A particle in a polyomino of 16 squares with four partitions

· · A B ·
C D E F G
H I J K L
M N O P ·

A to P are unit squares. Walls of zero thickness stand between A and E, between H and I, between I and J and between N and O. Bound the lowest eigenvalue λ of the continuum −∇² in the lettered region, with ψ = 0 on its walls. Where is the coarse lower bound's slack?

Bounds are rounded outwards (lower ones down, upper ones up). Gaps come from the printed bounds.

Enlarging the region lowers λ, so the enclosing 5×4 box gives λ ≥ π²(1/25 + 1/16) ≥ 1.011. Rounding it into a disc of the same area 16 also lowers it (Faber–Krahn), so λ ≥ 2.4048²π/16 ≥ 1.135. Along a wall-to-wall chord of length ℓ, the kinetic energy is at least π²/ℓ² per unit probability. Summed over the axis-parallel chords through a point, 1/ℓ² is 1/25 + 1/16 = 41/400 in F; 1/25 + 1/9 = 34/225 in C, D and E; 1/16 + 1/9 = 25/144 in K; 1/9 + 1/9 = 2/9 in J; 1/25 + 1/4 = 29/100 in G; 1/16 + 1/4 = 5/16 in B and P; and no less in A, H, I, L, M, N and O. So λ ≥ 41π²/400 ≥ 1.011.

The inscribed 3×2 rectangle EFGJKL gives λ ≤ 13π²/36 ≤ 3.565. A better trial state mixes the normalized ground states of four rectangles, each extended by zero: u₁ on EFGJKL (3×2, level 3.565), u₂ on EFJKOP (2×3, level 3.565), u₃ on CDEFG (5×1, level 10.27) and u₄ on BFKP (1×4, level 10.49). Where they overlap, (∫uᵢuⱼ, ∫∇uᵢ·∇uⱼ) is (0.656, 1.44) for u₁u₂; (0.439, 1.26) for u₁u₃; (0.607, 1.05) for u₁u₄; (0.264, 0.394) for u₂u₃; (0.534, 1.65) for u₂u₄; (0.264, 0.268) for u₃u₄. These are rounded to the safe side, and ψ = 10u₁ + 9u₂ + u₃ + u₄ has ∫ψ² ≥ 336.892 and ∫|∇ψ|² ≤ 1008.753, so λ ≤ 2.995.

Hersch's method gives each shared edge its own number p, and adds p∫ψ² over that edge to the energy on one side and −p∫ψ² on the other, which changes nothing in total. Each square then separates into intervals with these Robin coefficients at their ends (∞ at walls), and λ is at least the lowest square's level. The table gives each interval's two coefficients and its ground state, with rounded constants and coordinates measured within the square, and adds up the exact levels, each rounded down.

square | x ends: ground state | y ends: ground state | level ≥
A | (∞, −2.77): sinh(2.75x) | (∞, ∞): sin(πy) | −7.548 + 9.869 = 2.321
B | (2.77, ∞): sin(2.42(1−x)) | (−1.97, ∞): sinh(1.88(1−y)) | 5.870 − 3.536 = 2.334
C | (∞, −1.96): sinh(1.87x) | (2.7, ∞): sin(2.41(1−y)) | −3.493 + 5.819 = 2.326
D | (1.96, −1.88): sinh(1.88x + 1.9) | (2.74, ∞): sin(2.42(1−y)) | −3.528 + 5.848 = 2.320
E | (1.88, −0.74): sinh(0.427x + 0.23) | (0.02, ∞): sin(1.58(1−y)) | −0.183 + 2.507 = 2.324
F | (0.74, 0.98): cos(1.22x − 0.54) | (−0.21, 1.97): sin(0.911(1−y) + 0.43) | 1.491 + 0.830 = 2.321
G | (−0.98, ∞): sin(0.244(1−x)) | (−0.1, ∞): sin(1.50(1−y)) | 0.059 + 2.263 = 2.322
H | (∞, ∞): sin(πx) | (−0.87, −2.7): cosh(2.74y − 0.33) | 9.869 − 7.527 = 2.342
I | (∞, ∞): sin(πx) | (1.69, −2.74): cosh(2.75y + 0.72) | 9.869 − 7.538 = 2.331
J | (∞, −0.33): sin(1.33x) | (0.73, −0.02): cos(0.747y − 0.77) | 1.761 + 0.558 = 2.319
K | (0.33, 1.11): cos(1.09x − 0.29) | (1.28, 0.21): cos(1.07y − 0.87) | 1.186 + 1.142 = 2.328
L | (−1.11, ∞): sinh(0.581(1−x)) | (∞, 0.1): sin(1.63y) | −0.338 + 2.663 = 2.325
M | (∞, −1.48): sinh(1.26x) | (∞, 0.87): sin(1.98y) | −1.586 + 3.936 = 2.350
N | (1.48, ∞): sin(2.17(1−x)) | (∞, −1.69): sinh(1.54y) | 4.706 − 2.378 = 2.328
O | (∞, −0.41): sin(1.26x) | (∞, −0.73): sin(0.876y) | 1.575 + 0.767 = 2.342
P | (0.41, ∞): sin(1.80(1−x)) | (∞, −1.28): sinh(0.943y) | 3.223 − 0.889 = 2.334

Hence λ ≥ 2.319, set by J. Subdividing tightens this. Each row below uses the optimal p on its grid for the lower bound, and Rayleigh–Ritz with piecewise biquadratic functions for the upper one. Graded parts grow as 1:3:5:… from both ends.

parts per side | numbers p | functions | lower | upper | gap/upper | time
1 | 19 | 38 | 2.325 | 2.583 | 10% | 8 ms
2 equal | 102 | 204 | 2.397 | 2.551 | 6.0% | 30 ms
4 equal | 460 | 920 | 2.456 | 2.536 | 3.2% | 60 ms
8 equal | 1944 | 3888 | 2.489 | 2.529 | 1.6% | 0.3 s
8 graded | 1944 | 3888 | 2.506 | 2.524 | 0.71% | 0.3 s
16 graded | 7984 | 15968 | 2.5172 | 2.5226 | 0.21% | 1.1 s

The certificate's 2.319 closes 85% of the gap between Faber–Krahn's 1.135 and the upper bound 2.5226.

With undivided squares, the best p makes all 16 levels equal, and their Lagrange multipliers act as probabilities. On the best trial state the 16 inequalities have a total slack of 2.5226 − 2.325 ≈ 0.20. The shares, uncertified, are:

square | multiplier | trial probability | slack
K | 31.5% | 33.1% | 31.1%
F | 23.1% | 22.4% | 30.7%
J | 14.7% | 16.0% | 2.4%
E | 9.0% | 8.8% | 13.4%
L | 5.8% | 5.5% | 4.7%
G | 5.3% | 4.9% | 1.9%
P | 4.7% | 4.7% | 4.7%
O | 3.4% | 3.5% | 0.4%
B | 1.6% | 0.8% | 6.3%
D | 0.6% | 0.3% | 1.7%
A | 0.2% | <0.1% | 1.8%
I | 0.1% | <0.1% | 0.9%
the other four together | <0.1% | <0.1% | <0.1%